A particle in a polyiamond of 13 triangles

▲A ▼B ▲C ▼D ··
▼E ▲F ▼G ▲H ··
▲I ▼J ▲K ▼L ▲M

These equilateral triangles of side 1 are joined along their common edges. Bound the lowest eigenvalue λ₁ of the continuum −∇² with hard walls. How fast do the bounds converge?

Bounds are rounded outwards (lower ones down, upper ones up), and the tabulated levels μ are rounded down. Gaps and errors come from the printed numbers.

The area is 13√3/4, so Faber–Krahn gives λ₁ ≥ 3.227. Along the three lattice directions, chord lengths ℓ are at most (3, 3, 3) in J; (3, 3, 2) in C, F, G, K and L; (3, 2, 2) in A, B, E and H. Each chord costs at least π²/ℓ², |∇ψ|² is 2/3 of the three squared derivatives' sum, and no triangle, listed or not, has a smaller Σ1/ℓ² than the first, so λ₁ ≥ (2π²/3)(1/9 + 1/9 + 1/9) ≥ 2.193.

Crouzeix–Raviart functions are linear on each triangle and match only at edge midpoints. Their lowest level μ obeys μu = 16u − 4s, where s sums u over the other edges of an edge's two triangles. By Collatz–Wielandt, the largest s/u for any positive u on the 14 inner edges bounds μ from below:

edge | u | s | s/u ≤
AB | 23 | 28 + 44 = 72 | 3.131
AE | 28 | 23 + 63 = 86 | 3.072
BC | 44 | 23 + 39 + 76 = 138 | 3.137
CD | 39 | 44 + 76 = 120 | 3.077
CG | 76 | 44 + 39 + 90 + 66 = 239 | 3.145
EF | 63 | 28 + 90 + 78 = 196 | 3.112
FG | 90 | 76 + 63 + 78 + 66 = 283 | 3.145
FJ | 78 | 63 + 90 + 41 + 50 = 244 | 3.129
GH | 66 | 76 + 90 + 41 = 207 | 3.137
HL | 41 | 66 + 37 + 25 = 128 | 3.122
IJ | 41 | 78 + 50 = 128 | 3.122
JK | 50 | 78 + 41 + 37 = 156 | 3.120
KL | 37 | 41 + 50 + 25 = 116 | 3.136
LM | 25 | 41 + 37 = 78 | 3.120

So μ ≥ 16 − 4×239/76 = 65/19, from CG. Liu's bound 1/λ₁ ≤ 1/μ + (0.1893h)² allows for what such functions miss on triangles of side h. With h = 1 it gives λ₁ ≥ 3.047. From above, take a continuous piecewise linear ψ with these values on the lattice with h = 1/2, where dots lie on the wall:

     ·   ·   ·   ·   ·
   ·   6   7   4   ·
 ·   6  12  11   ·
   ·  10  15  10   ·
     ·  11  13   7   ·
   ·   4   8   7   3   ·
 ·   ·   ·   ·   ·   ·   ·

With Σψ² = 1304 and Σψψ′ = 2932 over neighbouring pairs, λ₁ ≤ 32(3912 − 2932)/(3912 + 2932) ≤ 4.583. On finer meshes, the same two methods give:

h | edges | μ | lower | upper | gap/upper | time
1/2 | 67 | 3.94186 | 3.8074 | 4.5735 | 17% | 7 ms
1/4 | 290 | 4.0870 | 4.0499 | 4.2716 | 5.2% | 10 ms
1/8 | 1204 | 4.133517 | 4.12397 | 4.18953 | 1.6% | 20 ms
1/16 | 4904 | 4.14847 | 4.14606 | 4.16599 | 0.48% | 0.2 s (also bounding λ₂ to λ₅)

Given λ₂ ≥ 8.01 from the last mesh, Lehmann–Goerisch with 965 quartic functions narrows this to 4.155788 ≤ λ₁ ≤ 4.155840.

Against λ₁ ≈ 4.15581, halving h divides the lower bound's error by 3.29, 3.33 and 3.27 in turn, and the upper bound's by 3.61, 3.43 and 3.31. The widest corners are 240°, where ψ grows as r^(3/4), so the factor should tend to 2^(3/2) = 2.83 rather than 4.